Closed-form bounds for 4-vinylbiphenyl in the Hubbard model

The molecule is C₁₄H₁₂, with the SMILES C=Cc1ccc(-c2ccccc2)cc1. Its 14 carbons, numbered in that order, have one π orbital each, and the 15 bonds are 1–2–…–12, 13–14, 3–14, 6–13 and 7–12. The Hamiltonian is H = −t Σ hᵢⱼ + U Σ nᵢ↑nᵢ↓, where hᵢⱼ = Σσ (c†ᵢσ cⱼσ + h.c.) hops along a bond. Here t = 1 and U = 4, so energies are in units of t.

We bracket E₀, the lowest energy of this finite lattice model with 14 π electrons, from the bond graph and its spectrum. Working figures are rounded, while bounds come from interval arithmetic.

Bounds are rounded outwards (lower ones down, upper ones up), and working figures to the nearest. Gaps and percentages come from the printed bounds.

The graph is bipartite, with the seven atoms 1, 3, 5, 7, 9, 11 and 13 on one sublattice and seven on the other, so by Lieb's theorem the ground state has spin 0. Its adjacency matrix A has no zero eigenvalues, and the eigenvalues are ±x, where y = x² solves y⁷ − 15y⁶ + 86y⁵ − 242y⁴ + 361y³ − 287y² + 112y − 16 = 0. So x = 2.3073, 2, 1.5356, 1 (three times) and 0.5645. Dropping the repulsion gives E₀ ≥ −2Σx ≥ −18.815.

At half filling the repulsion equals 2Σ(nᵢ − 1)². Give each atom all of its repulsion and half of each hop. Its d neighbours act as one orbital with hopping √d/2, so that star's lowest energy is 1 − √(1 + d). With one of degree 1, 10 of degree 2 and three of degree 3, E₀ ≥ −0.4143 − 10×0.7321 − 3×1.0000 = −10.7353.

Langer and Mattis's bound splits H − 14 by spin, into two copies of Tσ + Σsᵢ(nᵢσ − ½), where Tσ is one spin's hopping and sᵢ = 2nᵢ,−σ − 1 = ±1 is conserved. With s the diagonal matrix of those signs, each is at least −½tr√(A² + 1 − (As + sA)). Changing sign on one sublattice reverses only the last term, so by concavity it can be dropped:
E₀ ≥ 14 − tr√(A² + 1) ≈ 14 − 2(2.5147 + 2.2361 + 1.8325 + 3×1.4142 + 1.1483) = −9.9484, and the certified bound is E₀ ≥ −9.949.

For upper bounds, let the two spins fill the negative levels of −A with opposite staggered potentials ±Δ. At Δ = 1.5, with ω = √(x² + Δ²), each eigenvalue ±x contributes −x²/ω to the hopping energy and Δ/ω to the total staggered moment.

x | eigenvalues | ω | x²/ω | Δ/ω
2.3073 | 2 | 2.752 | 1.934 | 0.545
2.0000 | 2 | 2.500 | 1.600 | 0.600
1.5356 | 2 | 2.147 | 1.098 | 0.699
1.0000 | 6 | 1.803 | 0.555 | 0.832
0.5645 | 2 | 1.603 | 0.199 | 0.936

The hopping energy is −12.992, and the moment per atom is m = 0.7537. Each atom's double occupancy is (1 − mᵢ²)/4, and uneven moments only lower the total, so this spin-density wave's repulsion is at most 14(1 − m²) ≈ 6.047, and E₀ ≤ −6.944. A self-consistent unrestricted determinant reaches −6.970, with |n↑ − n↓| = 0.87 (1), 0.77 (2, 4, 14), 0.76 (5, 8, 9, 10, 11, 12, 13), 0.68 (6, 7) and 0.67 (3) on the atoms in brackets.

A product of singlets puts the six-electron ground state on the hexagons {3, 4, 5, 6, 13, 14} and {7, 8, 9, 10, 11, 12} (at most −3.6687 each) and the two-electron one on 1–2 (2 − √8 = −0.8284). The other two bonds average to zero, so E₀ ≤ −8.165.

With the product of singlets, −9.949 ≤ E₀ ≤ −8.165, a gap of 22% of that state's binding energy from separate atoms. Redoing the closed-form constructions at other U, with Δ retuned (to 0, the free determinant, for U ≤ 2), gives:

U | E₀ ≥ | ≤ spin-density wave | ≤ product of singlets | gap to the best of these
0.5 | −17.164 | −17.064 | −16.315 | 0.59%
1 | −15.704 | −15.314 | −14.763 | 2.5%
2 | −13.291 | −11.814 | −12.054 | 10%
8 | −6.380 | −3.671 | −4.568 | 40%
16 | −3.567 | −1.864 | −2.366 | 51%